Cutting planes from counting electrons and coupling spins: 7 electrons in 6 orbitals of NC···H···H with H1 1.10 Å from C and 1.48 Å from H4

The reacting complex NC···H···H, with H1 1.10 Å from C and 1.48 Å from H4, in a straight line. Bond lengths in Å: C–N 1.14. We keep 7 electrons in 6 localized ROHF/cc-pVDZ orbitals of the doublet, and freeze the other 8. Filled in the mean field: 1 = sp(N), 2 = σ(H1–C), 3 = π(C–N). Half filled: 4 = s(H4). Empty: 5 = π*(C–N), 6 = σ*(H1–C).

H = Σ h_pq E_pq + ½ Σ (pq|rs)(E_pq E_rs − δ_qr E_ps), where E_pq = a_p†a_q + b_p†b_q, and a and b annihilate up and down electrons. Our bounds are for this finite model, defined by these rounded integrals, with h_pq = h_qp, (pq|rs) = (qp|rs) = (rs|pq) and all others zero. Repulsion integrals under 5 were replaced by their mean field. All energies are in millihartree.
h11 = −2945, h22 = −2998, h33 = −2852, h44 = −1738, h55 = −2554, h66 = −1996, h12 = 33, h14 = 19, h16 = 33, h24 = 118, h26 = 174, h35 = 98, h46 = −229
(11|11) = 767, (11|22) = 245, (11|33) = 481, (11|44) = 136, (11|55) = 504, (11|66) = 236, (22|22) = 694, (22|33) = 373, (22|44) = 294, (22|55) = 421, (22|66) = 655, (33|33) = 532, (33|44) = 175, (33|55) = 529, (33|66) = 356, (44|44) = 625, (44|55) = 186, (44|66) = 344, (55|55) = 558, (55|66) = 399, (66|66) = 681
(13|13) = 38, (15|15) = 57, (23|23) = 18, (24|24) = 18, (25|25) = 36, (26|26) = 152, (35|35) = 152, (36|36) = 11, (46|46) = 35, (56|56) = 22
(11|12) = −7, (11|14) = −17, (11|16) = −31, (11|24) = −20, (11|26) = −39, (11|35) = −170, (11|46) = 23, (22|12) = 8, (22|16) = 13, (22|24) = −50, (22|26) = −9, (22|35) = 114, (22|46) = 66, (33|12) = −6, (33|14) = −7, (33|16) = −13, (33|24) = −36, (33|26) = −76, (33|35) = −38, (33|46) = 41, (44|12) = 6, (44|14) = 11, (44|16) = 6, (44|24) = 45, (44|26) = 45, (44|35) = 32, (44|46) = −74, (55|12) = −6, (55|14) = −7, (55|16) = −13, (55|24) = −42, (55|26) = −88, (55|35) = −26, (55|46) = 47, (66|12) = 10, (66|16) = 14, (66|24) = −30, (66|26) = 34, (66|35) = 107, (66|46) = 57
(12|26) = 7, (13|15) = −43, (14|35) = 6, (15|25) = −12, (15|36) = 5, (16|26) = 8, (16|35) = 12, (23|25) = 24, (23|36) = −12, (23|45) = −5, (23|56) = −17, (24|26) = 32, (24|35) = −14, (24|46) = −15, (25|34) = −5, (25|36) = −17, (25|45) = −8, (25|56) = −25, (26|35) = −32, (26|46) = −12, (35|46) = 16, (36|56) = 15, (45|56) = 6

How far can a lower bound on the energy E of the lowest doublet be raised by linear inequalities that can be derived by hand, with no new matrix conditions? The variational 2-RDM (two-electron reduced density matrix) lower bound, or bootstrap, is a semidefinite program. Its unknowns are the one- and two-body moments (expectation values), and it minimizes ⟨H⟩ under conditions that the true state meets. The moments that it finds, the minimizer, need not be those of any state. They can be taken real, and averaged over spin rotations and the changes of orbitals' signs that leave H unchanged. For an open shell, averaging over rotations makes the program smaller but the bound weaker. We start with the sum rules ⟨N⟩ = 7, ⟨E_pq N⟩ = 7⟨E_pq⟩ and ⟨S²⟩ = ¾, and with ⟨O†O⟩ ≥ 0 for every O that removes two electrons (the P condition), adds two (Q) or moves one (G). At each step we try several further conditions, and keep the cheapest that gains at least half as much as the best.

For orbital 1, say, α1 = a1†a1, β1 = b1†b1, α1′ = 1 − α1, n1 = E11, m1 = 2 − n1, q1 = n1 − 1, S1 is its spin, and z1, s1 and d1 project on zero, single and double occupation. A configuration lists the number of electrons in each orbital. The upper bound comes from a truncated configuration-interaction (CI) trial state, here CISD (up to two electrons moved from 222100), at −11903.233. Its main configurations, with their weights rounded down, are 222100 96.2%, 220120 2.6%, 202102 0.56%, 022120 0.14%, 211111 0.14%, 202201 0.05%. We build several such states with the help of full CI, which is affordable here, and pick one with a small error. Full CI also guides the search, by showing how much is left to gain. Numbers are computed in floating point unless they are called proved. Proved bounds are rounded outwards. Unproved energies and gains can be off by 1 in their last digit, as we round them so that they add up. Working uses the printed numbers, an expectation value given without working uses the unrounded moments, and a 0 may be a small number rounded.

Step 1. P, Q and G give −11908.350, which leaves a gap of 5.117. We show a few of the moments, rounded, in units of 10⁻⁴. We mostly pick ones that differ a lot from the trial state's, or that a test below depends on.
moment | meaning | trial state | minimizer
d6 | σ*(H1–C) doubly occupied | 58 | 86
q4 | excess electrons in s(H4) | 7 | 63
m2n6 | holes in σ(H1–C) times electrons in σ*(H1–C) | 259 | 355
S3·S4 | spin correlation of π(C–N) and s(H4) | 0 | 122
S4·S6 | spin correlation of s(H4) and σ*(H1–C) | −4 | −112
E64 | an electron from s(H4) to σ*(H1–C) | 35 | 116
E62² | a pair from σ(H1–C) to σ*(H1–C) | −1476 | −1722
Against the trial state, the minimizer changes the terms of H that move no electrons by +9.27. Among the others, it saves most on moving a pair from σ(H1–C) to σ*(H1–C) (−3.73), then an electron from s(H4) to σ*(H1–C) (−2.55), then a pair from π(C–N) to π*(C–N) (−1.45).

To find the numbered tests, we scan thousands of simple inequalities at the minimizer, and pick a few that it breaks, favouring short ones with a large estimated gain.

(1) X = q4 + n6 − m2, the electrons in σ(H1–C), s(H4) and σ*(H1–C) less 3, takes integer values, so X² ≥ X.
⟨X⟩ = ⟨q4 + n6 − m2⟩ = 63 + 182 − 196 = 49
⟨X²⟩ = ⟨1 + m2 + n6 + 2 z2 − s4 + 2 d6 − 2 m2q4 − 2 m2n6 + 2 q4n6⟩ = 10000 + 196 + 182 + 2(93) − 9932 + 2(86) − 2(13) − 2(355) + 2(−24) = 20
⟨½X(X − 1)⟩ = ½(20) − ½(49) = −14.5, which is impossible. The trial state gives 10.7. Mixing in 14.5/25.2 ≈ 58% of the trial state would repair it, so alone it can close at most that much of the gap.

(2) Let T = S2 + S4 + S6, the spin of σ(H1–C), s(H4) and σ*(H1–C), and X = s4 − s2 − s6. If just 4 is singly occupied, X = 1 and a spin is left over, so T² ≥ ¾. Otherwise X ≤ 0. So T² ≥ ¾X.
⟨T² − ¾X⟩ = ⟨(3/2) s2 + (3/2) s6 + 2 S2·S4 + 2 S2·S6 + 2 S4·S6⟩ = (3/2)(11) + (3/2)(10) + 2(−26) + 2(−1) + 2(−112) = −246.5, which is impossible. The trial state gives 69. So alone it can close at most 246.5/315.5 ≈ 78% of the gap.

(3) X = β4 + β6 − α6 takes integer values, so X(X − 1) ≥ 0.
⟨½X(X − 1)⟩ = ⟨α6 − β4α6 + β4β6 − α6β6⟩ = 91 − 77 + 2 − 86 = −70, which is impossible. The trial state gives 11.2.

A condition's cost is its number of Lagrange multipliers: one for an equation or inequality, and r(r + 1)/2 for each spin block with r rows, which makes 2034 for P, Q and G. Its gain is the rise in the bound when we add it and solve again.
condition | cost | gain
(1) alone | 1 | 0.094
(2) alone | 1 | 0.295
(3) alone | 1 | 0.473
(1), (2) and (3) | 3 | 0.541
(1) for every choice of orbitals | 20 | 0.094
(3) for every choice of orbitals | 30 | 0.544
(2) for every choice of orbitals | 60 | 0.374
We keep (3) alone, and the gap falls to 4.644.

Step 2. The unit is now 10⁻⁵.
moment | meaning | trial state | minimizer
d5 | π*(C–N) doubly occupied | 2858 | 3171
m2n6 | holes in σ(H1–C) times electrons in σ*(H1–C) | 2589 | 3460
S2·S4 | spin correlation of σ(H1–C) and s(H4) | −14 | −407
S3·S4 | spin correlation of π(C–N) and s(H4) | −1 | 716
E62² | a pair from σ(H1–C) to σ*(H1–C) | −14764 | −17130

(4) X = α4 + β4 + α6 + β6 − α2′ − 1 takes integer values, so X(X − 1) ≥ 0.
⟨½X(X − 1)⟩ = ⟨1 + 2 α2′ − α4 − β4 − α6 − β6 − α2′α4 − α2′β4 − α2′α6 − α2′β6 + α4β4 + α4α6 + β4α6 + α4β6 + β4β6 + α6β6⟩ = 100000 + 2(958) − 50195 − 50195 − 893 − 893 − 623 − 352 − 862 − 868 + 425 + 342 + 418 + 418 + 342 + 817 = −203, which is impossible. The trial state gives 45. So alone it can close at most 203/248 ≈ 82% of the gap.

(5) The spin of π(C–N) can couple to π*(C–N) only while that holds one electron, and S3·S5 is −¾ in a singlet and ¼ in a triplet. So S3·S5 ≥ −¾ s5.
⟨¾ s5 + S3·S5⟩ = ¾(72) + (−110) = −56, which is impossible. The trial state gives 114. So alone it can close at most 56/170 ≈ 33% of the gap.

(6) The spin of π*(C–N) can't pair fully with π(C–N) and σ*(H1–C) at once. They have spin j ≤ 1, and its product with a spin ½ is at least −(j + 1)/2. So S5·(S3 + S6) ≥ −s5.
⟨s5 + S3·S5 + S5·S6⟩ = 72 + (−110) + (−20) = −58, which is impossible. The trial state gives 56. So alone it can close at most 58/114 ≈ 51% of the gap.

A triangle inequality says that the probabilities of an occupation pattern on three spin orbitals and of its opposite have a nonnegative sum.
condition | cost | gain
(4) alone | 1 | 0.123
(5) alone | 1 | 0.050
(6) alone | 1 | 0.033
(2) alone | 1 | 0.017
(5) for every choice of orbitals | 30 | 0.071
(4) for every choice of orbitals | 60 | 0.171
(6) for every choice of orbitals | 60 | 0.065
(2) for every choice of orbitals | 60 | 0.027
all triangle inequalities | 440 | 0.278
The last addition has cut the gain of (2) from 0.295 to 0.017. We keep (4) for every choice of orbitals, and the gap falls to 4.473.

Step 3. The unit is now 10⁻⁴.
moment | meaning | trial state | minimizer
d5 | π*(C–N) doubly occupied | 286 | 317
z3 | π(C–N) empty | 267 | 287
S2·S4 | spin correlation of σ(H1–C) and s(H4) | −1 | −55
S3·S4 | spin correlation of π(C–N) and s(H4) | 0 | 74
E62² | a pair from σ(H1–C) to σ*(H1–C) | −1476 | −1697

(7) X = β3′ + β4 + α5 − α3′ − β5 takes integer values, so X(X − 1) ≥ 0.
⟨½X(X − 1)⟩ = ⟨α3′ + β5 − α3′β3′ − α3′β4 + β3′β4 − α3′α5 + β3′α5 + α3′β5 − β3′β5 + β4α5 − β4β5 − α5β5⟩ = 302 + 322 − 287 − 183 + 134 − 299 + 292 + 292 − 299 + 171 − 169 − 317 = −41, which is impossible. The trial state gives 15. So alone it can close at most 41/56 ≈ 73% of the gap.

(8) The spin of s(H4) can couple to π(C–N) only while that holds one electron. So S3·S4 ≤ ¼ s3.
⟨¼ s3 − S3·S4⟩ = ¼(30) − 74 = −66.5, which is impossible. The trial state gives 5.5.

(9) Let T = S4 + S6, the spin of s(H4) and σ*(H1–C), and R = S − T. They must couple to spin ½, so T·S = ½(S² + T² − R²) is 0 if T² = 0, and otherwise has these ranges: T² = ¾, −¼ to ¾; T² = 2, −½ to 1. So T² − T·S ≥ 0.
⟨T·R⟩ = ⟨S1·S4 + S2·S4 + S3·S4 + S4·S5 + S1·S6 + S2·S6 + S3·S6 + S5·S6⟩ = −1 + (−55) + 74 + (−3) + (−1) + 0 + 4 + (−4) = 14
With T·S = T² + T·R, ⟨T² − T·S⟩ = ⟨−T·R⟩ = −14, which is impossible. The trial state gives 11.5. So alone it can close at most 14/25.5 ≈ 55% of the gap.

condition | cost | gain
(7) alone | 1 | 0.050
(8) alone | 1 | 0.014
(9) alone | 1 | 0.097
(7), (8) and (9) | 3 | 0.118
(9) for every choice of orbitals | 15 | 0.120
(8) for every choice of orbitals | 30 | 0.052
(5) for every choice of orbitals | 30 | 0.054
(7) for every choice of orbitals | 60 | 0.050
all triangle inequalities | 440 | 0.134
We keep (9) alone, and the gap falls to 4.376.

In one more step we solve with 6 conditions, but the one that we would keep narrows the gap by under 1%. We stop without it.

Erdahl's T1 condition is ⟨O†O + OO†⟩ ≥ 0 for any sum O of products of three annihilators. The three-body terms cancel. T2 is like T1, but for products of a creator followed by two annihilators. T2′ extends T2 by letting each of its two squares add its own single annihilators, on any of the same orbitals, to O.
These three additions cost 62, and close 14% of the gap. Leaving out each addition in turn would lose 0.000, 0.162 and 0.097. So (3) could now be dropped. For comparison, P, Q and G would leave 1.740 with all of T1 at a cost of 2695, or 0.769 with all of T2′ at a cost of 30201. On top of all of T2′, our inequalities would add next to nothing.

For the member of the multiplet with Sz = S, which S₊ annihilates, instead of the average over rotations, P, Q and G alone would cost 5772 and leave an energy gap of 3.248.

For the conditions that we kept, the Lagrange multipliers write H as a constant plus terms with nonnegative expectation values (a sum-of-squares certificate, too long to print). Rounding them and the trial state, checking in exact arithmetic and rounding the result outwards proves −11907.610 ≤ E ≤ −11903.233.
Evaluating the certificate in the trial state shows where the remaining gap is, rounded so as to add up: 0.572 in P, 0.643 in Q, 2.931 in G, 0.122 in (4) for every choice of orbitals and 0.108 in (9). The other condition has under 0.001. Full CI gives −11903.944, so 0.711 of the gap is the trial state's own error.